Two fermions and an impurity in a one-dimensional trap

Two identical fermions A of mass 3 and an atom B of mass 1 move on a continuous line, each in a harmonic trap with ħ = ω = 1. Pairs repel by gδ(x − x′), with g(AB) = 0.5. E is the third level of odd parity of the internal motion, without the centre of mass's ½.

Bounds are rounded outwards (lower ones down, upper ones up). Gaps come from the printed numbers.

In mass-scaled coordinates this is a plane oscillator, where a pair of reduced mass μ makes a δ line of strength γ = g√μ: 0.5√(3/4) = 0.43301 for AB. Each ordering fills a wedge of angle φ, with cos²φ = (3/2) × (3/4)/3² = 1/8 (69.295°) for AAB and cos²φ = (3/4) × (3/4)/1² = 9/16 (41.410°) for ABA. Free levels are 2, 4, 4, 6, 6, 6, 8, 8, …, and hard cores on all three pairs give 3 + 180°/69.295° in AAB, so 4 ≤ E ≤ 5.598.

In the free states with (2, 1) and (0, 3) quanta along and across AA, √π V = 2 × 0.43301 × [[0.2119, 0.2250], [0.2250, 0.6904]] ≈ [[0.184, 0.195], [0.195, 0.598]], with eigenvalues 0.107 and 0.675, so first order estimates 4 + 0.675/√π = 4.381.

Weinstein weakens each line by letting it act on only n Hermite modes. With G their free resolvent, each negative eigenvalue of 1/γ + G(ε) is a level lifted above ε. Take ε = 4.1 and the mode x exp(−x²/2), which leaves 2.6 for the motion across. On one line G = Γ(−1.05)/2Γ(−0.55) = −2.7452. Between lines whose directions differ by θ, √π G = Σⱼ C(2j, j) 4⁻ʲ cos²ʲ⁻¹θ (cos²θ − 2j sin²θ)/(2j + 2 − ε):
AB and the other AB, θ = 180° − 41.410°: −√(9/16) × [−1/2.1 + (5/32)/0.1 − (513/2048)/1.9 − 0.204/3.9 − 0.143/5.9 + …], so the whole series gives G = −0.3611.
On the normalized difference of the AB modes, 1/γ + G = 2.3094 − 2.7452 + 0.3611 ≈ −0.075. Of three free levels under 4.1, two can stay, so E ≥ 4.1. At 4.15, 0.659 lifts zero of three, too few.

Rayleigh–Ritz with polynomials in each wedge's polar coordinates gives upper bounds. Gaps are relative to the shift from 4, about 0.337.
n | trial functions | lower | upper | gap | time
1 | hard cores | 4.10 | 5.60 | 445% | 20 ms
2 | 12 | 4.33 | 4.63 | 89% | 30 ms
4 | 40 | 4.336774 | 4.336846 | 0.021% | 30 ms
8 | 84 | 4.3368271 | 4.3368341 | 0.0021% | 40 ms
16 | 180 | 4.3368330 | 4.3368341 | 0.00033% | 80 ms
32 | 288 | 4.33683386 | 4.33683403 | 5.0×10⁻⁵% | 0.19 s
So 4.33683386 ≤ E ≤ 4.33683403.

The same methods enclose the other low levels of this symmetry.
level | free | bounds (lower at n = 8) | all cores hard
lowest | 2 | [2.374772, 2.374776] | 1 + 180°/69.295° ≈ 3.598 in AAB
second | 4 | [4.065081, 4.065082] | 1 + 180°/41.410° ≈ 5.347 in ABA
fourth | 6 | [6.011774, 6.011775] | 1 + 360°/69.295° ≈ 6.195 in AAB
fifth | 6 | [6.056738, 6.056739] | 3 + 180°/41.410° ≈ 7.347 in ABA
sixth | 6 | [6.311093, 6.311108] | 5 + 180°/69.295° ≈ 7.598 in AAB

Scaling all couplings:
g(AB) | lower at n = 16 | upper
0.05 | 4.0376245 | 4.0376246
0.25 | 4.1790856 | 4.1790859
1 | 4.5963968 | 4.5964021
5 | 5.331968 | 5.331998